Delsarte–Yudin bounds for 4 particles on a circle with the flat-topped repulsion exp(−(r/1.5)⁸)

N = 4 classical particles lie on the unit circle in ℝ², and r is the chord between two. The energy E sums exp(−(r/1.5)⁸) over all 6 pairs, and E₀ is its minimum. Particles may coincide.

Bounds are rounded outwards (lower ones down, upper ones up). Gaps and the slack on the trial come from the printed bounds, and shares of the slack are rounded so that they add up.

Write exp(−(r/1.5)⁸) as f(t), with t = x·y = 1 − r²/2. For a pair at the angle θ put P_k(t) = cos kθ. By the addition theorem, each structure factor S_k = 1 + (1/2) Σ_pairs P_k(t) is a sum of squares. For h = Σ c_k P_k,
E = 8 c₀ − 2 h(1) + Σ_pairs (f − h) + 2 Σ_(k≥1) c_k S_k,
so E₀ ≥ 8 c₀ − 2 h(1) if h ≤ f and c₁, c₂, … ≥ 0. Numerically f = 0.506 + 0.609 P₁ − 0.0116 P₂ − 0.142 P₃ + 0.00858 P₄ + 0.0419 P₅ − 0.00530 P₆ + … The negative P₂ term rules out h = f.

Linear programs find h, and interval arithmetic proves h ≤ f. The dual optimum (uncertified) gives a particle w partners at each contact point t, and its first negative S_k shows the least degree worth trying next.
degree | t (w) with w ≥ 0.01 | f(t) | lower bound | next S_k ≤ −0.002 (k ≤ 30) | seconds
1 | −0.391 (2.9), 1 (0.12) | 0.097, 1 | 0.804 | S₂ = −0.87 | 0.03
2 | −0.5 (2.7), 1 (0.33) | 0.042, 1 | 0.892 | – | 0.04

The best of 300 descents puts the particles on 3 sites, to within r = 0.02: 1 site holding 2 and 2 sites holding 1. Pairs of sites lie at t = −0.533 (×2), −0.431 (×1). Its S_k start 0.22, 0.32, 4.0, 0.14, 0.46, 3.9. Its verified energy gives 0.892 ≤ E₀ ≤ 1.200. Relative to the upper bound, the gap is 33% at degree 1 and 26% at 2.

A short certificate is exactly
h = 0.357 + 0.54 P₁ + 0.09 P₂,
with h ≤ f proved on 11 subintervals. It has h(1) = 0.987 against f(1) = 1, so E₀ ≥ 0.882. Its slack on the trial is 0.318. From unrounded values, the S_k supply 92.3% of that, including S₁ (73.9%) and S₂ (18.4%). The table shares out the rest, assigning the trial's pairs to the nearest local minimum of f − h.
t | P₁, P₂ | f | h | pairs | share of slack
−0.499 | −0.499, −0.502 | 0.043 | 0.042 | 5 | 3.6%
1 | 1, 1 | 1.000 | 0.987 | 1 | 4.1%

The same h gives E₀ ≥ 0.1785N² − 0.4935N for every N.
N | lower | trial's sites × occupancy | upper
3 | 0.12600 | 3×1 | 0.12722
4 | 0.882 | 1×2 + 2×1 | 1.200
5 | 1.995 | 2×2 + 1×1 | 2.318
6 | 3.4650 | 3×2 | 3.5089

Must particles come close? If all pairs have r ≥ r₀, h ≤ f is only needed there, and degree 30 gives E ≥ 1.061 for r₀ = 0.4, E ≥ 1.130 for r₀ = 0.5 and E ≥ 1.195 for r₀ = 0.6. The upper bound isn't exceeded, so this decides nothing.